Four electrons in a triple well, in one dimension

Four electrons (ħ = m = 1) move in the continuum on the whole line, in the potential v(x) = −6/cosh²(x + 2.5) − 6/cosh²(x) − 6/cosh²(x − 2.5). They have the softened Coulomb repulsion w(r) = 2/√(r² + 0.25). E is the lowest singlet, and E′ the lowest triplet.

Bounds, including those on v, orbital energies and Onsager's cost, are rounded outwards (lower ones down, upper ones up). Gaps and the percentage recovered come from the printed numbers.

Cutting the line at ±8 with Neumann conditions can only lower E, and v ≥ −0.001 outside. With one, two, three or four electrons out there, their repulsion dropped and the rest bounded as below, the energy is at least −12.368 − 0.001 = −12.369, −9.158 − 2 × 0.001 = −9.160, −5.026 − 3 × 0.001 = −5.029 or −4 × 0.001 = −0.004. So a lower bound for |x| < 8 holds on the whole line, up to −12.369.

Inside the cuts, orbitals 1 to 6 have energies of at least −5.026, −4.768, −4.700, −3.080, −2.472, −1.825. Dropping w gives E ≥ −2 × 5.026 − 2 × 4.768 = −19.588.

Onsager: w is positive definite, so the four electrons with countercharges 1.1, 1 and 1.1 at −2.5, 0 and 2.5 have energy ≥ 0, self-terms included. In place of their repulsion, v gains 1.1w(|x + 2.5|) + w(|x|) + 1.1w(|x − 2.5|), at a cost of ½(4 + 1.1² + 1² + 1.1²)w(0) + 2.2w(2.5) + 1.21w(5) ≤ 17.048. The new levels inside the cuts give E ≥ −2 × 0.261 − 2 × 0.086 − 17.048 = −17.742, recovering 29% of w's effect (about 6.38).

A preliminary trial state gives E ≤ −13.18. Bazley's inequality w ≥ P[P(w + c)⁻¹P]⁻¹P − c holds for any projection P and shift c > 0. If P keeps the orbital products with energy under the cutoff −13.18 + 6c, all others stay at or above −13.18, and a finite matrix gives the bound. Projected singly, the pairs in the orbitals (1,1,2,2), even or odd under exchange, would trade means for harmonic means:
pair | number | ⟨w⟩ | 1/⟨1/(w + 0.1)⟩ − 0.1
(1,1) even | 1 | 2.300 | 1.653
(1,2) odd | 3 | 1.021 − 0.211 ≈ 0.810 | 0.718
(1,2) even | 1 | 1.021 + 0.211 ≈ 1.232 | 0.948
(2,2) even | 1 | 1.641 | 0.767
First order is about −19.588 + 2.300 + 3 × 0.810 + 1.232 + 1.641 ≈ −11.985. The cutoff −12.58 keeps 194 singlets and gives −13.256. The best trial state's main configurations in the first eight orbitals have these uncertified weights.
orbitals | energy | in that matrix's lowest state | in the best trial state
(1,1,2,2) | −2 × 5.026 − 2 × 4.768 = −19.588 | 0.5268 | 0.5286
(1,2,2,3) | −5.026 − 2 × 4.768 − 4.700 = −19.262 | 0.2505 | 0.2344
(1,1,3,3) | −2 × 5.026 − 2 × 4.700 = −19.452 | 0.0805 | 0.0866
(2,2,3,3) | −2 × 4.768 − 2 × 4.700 = −18.936 | 0.0689 | 0.0662
(1,1,2,6) | −2 × 5.026 − 4.768 − 1.825 = −16.645 | 0.0112 | 0.0119
(1,2,3,6) | −5.026 − 4.768 − 4.700 − 1.825 = −16.319 | 0.0085 | 0.0092
(1,1,3,5) | −2 × 5.026 − 4.700 − 2.472 = −17.224 | 0.0077 | 0.0085
all others | – | 0.0459 | 0.0546

Rayleigh–Ritz with walls at ±8 gives upper bounds, and gaps are relative to w's effect, 6.38.
c | cutoff | Neumann states | lower | upper | gap | time
0.1 | −12.58 | 194 | −13.256 | −13.198 | 0.91% | 0.15 s
0.5 | −10.18 | 535 | −13.232 | −13.207 | 0.39% | 0.38 s
1 | −7.18 | 1477 | −13.221 | −13.210 | 0.17% | 2.5 s
With fewer states, Neumann cuts at ±3 give −14.476 inside but only −19.695 outside, and walls there give −10.959. Neumann cuts at ±5 give −13.233 inside and −12.530 outside, and walls there give −13.207. Altogether −13.221 ≤ E ≤ −13.210.

The same method encloses the other state.
state | bound without w (inside the cuts) | main orbitals and weight | lower | upper | minus E
lowest triplet | −19.520 | (1,1,2,3), 63% | −13.186 | −13.169 | [0.024, 0.052]

Other repulsions give:
w | E | E′ − E (≥ 0 by Lieb–Mattis)
0.2/√(r² + 0.25) | [−18.88069, −18.88002] | [0.03282, 0.03529]
0.5/√(r² + 0.25) | [−17.8900, −17.8835] | [0.0232, 0.0361]
1/√(r² + 0.25) | [−16.288, −16.276] | [0.020, 0.044]
3/√(r² + 0.25) | [−11.33, −10.31] | [0, 1.07]